The transverse-field Ising model on an 8-site fragment of the face-centred cubic lattice, at Γ = 1

With Pauli matrices on 8 sites, H = C − Γ Σ Xᵢ and C = Σ J ZᵢZⱼ over 9 bonds:
J = 1 on 1–2, 1–3, 2–3, 3–4, 3–6, 5–6, 6–7, 6–8, 7–8
Bound the lowest energy E₀.

Bounds are rounded outwards (lower ones down, upper ones up), and the values g(b) are rounded down before they are summed. Errors come from the printed bounds.

C is least, −5, in 18 configurations, such as {1,2,4,6} down, which frustrates 1–2, 7–8. So −5 − 8×1 = −13 ≤ E₀ ≤ −8, the energy with every X = 1. Give each site half of its bonds' energy, of size at most ½Σ|J|. Xᵢ anticommutes with that, so E₀ ≥ −2×√(1² + 0.5²) − 4×√(1² + 1²) − 2×√(1² + 2²) ≥ −12.366. That ignores frustration. Sharing out only 0.5C, and bounding the rest by C's minimum, E₀ ≥ −0.5×5 − 2×√(1² + 0.25²) − 4×√(1² + 0.5²) − 2×√(1² + 1²) ≥ −11.863.

No off-diagonal element is positive, so E₀ ≥ min Hψ/ψ over configurations, for any ψ > 0 (Barta). Take ψ = r^(C/2) with r = 0.694. If flipping site i raises C by 2bᵢ, then Hψ/ψ = Σ g(bᵢ) with g(b) = −b/2 − 0.694ᵇ, which is at least −2.232 at b = 4, −1.482 at 2, −1.194 at 1, −1 at 0, −0.941 at −1, −1.077 at −2, −2.311 at −4. The worst configuration at each value of C:
C | configurations | down spins of the worst | Hψ/ψ
−5 | 18 | {1,2,4,6} | 2g(4) + 2g(1) + 4g(0) ≥ −10.852
−3 | 54 | {1,6} | g(4) + g(2) + g(1) + 4g(0) + g(−1) ≥ −9.849
−1 | 66 | {3,5} | g(4) + 2g(1) + 3g(0) + 2g(−2) ≥ −9.774
1 | 54 | {3} | g(4) + g(1) + 2g(0) + g(−1) + 3g(−2) ≥ −9.598
3 | 38 | {1,4} | g(2) + g(1) + 2g(0) + g(−1) + 2g(−2) + g(−4) ≥ −10.082
5 | 18 | {1} | g(2) + g(0) + 2g(−1) + 3g(−2) + g(−4) ≥ −9.906
7 | 6 | {4} | g(1) + g(−1) + 5g(−2) + g(−4) ≥ −9.831
9 | 2 | {} | 2g(−1) + 4g(−2) + 2g(−4) ≥ −10.812
So Barta's bound is E₀ ≥ −10.852.

The eigenvector certifies −9.77142 ≤ E₀ ≤ −9.77141. It has mean X ≈ 0.82, and weight ≈ 0.46 on the 18 minima of C. Optimized Barta and Rayleigh bounds, with sizes counted after symmetry, and errors from that upper end relative to the 1.77141 that it gains below −8:
  log ψ ∝ C (1 parameter): −10.850 (61%) and −9.679 (5.2%)
  a weight per bond (4 parameters): −10.321 (31%) and −9.711 (3.4%)
  + ZᵢZⱼ at distance 2 (7 parameters): −10.051 (16%) and −9.7637 (0.44%)
  + all ZᵢZⱼ (10 parameters): −9.976 (12%) and −9.7674 (0.23%)
  + any function of each bᵢ (12 parameters): −9.833 (3.5%) and −9.7700 (0.080%)
Minimizing ⟨H⟩ subject only to ⟨O†O⟩ ≥ 0 needs no enumeration. It gives −9.979 (12%; 33 moments) with O spanned by 1 and single Paulis, −9.979 (12%; 57 moments) with bond ZZ too and −9.7792 (0.44%; 227 moments, 0.1 s) with all bond strings.

The two simple lower bounds at other fields, each retuned, with wC shared out among the sites and the rest bounded by C's minimum:
Γ | w | anticommutation ≥ | r | Barta ≥ | E₀ ≤
0.25 | 0.15 | −6.72 | 0.48 | −6.27 | −5.82
3 | 1 | −25.95 | 0.858 | −25.40 | −24.67
10 | 1 | −80.63 | 0.9521 | −80.48 | −80.21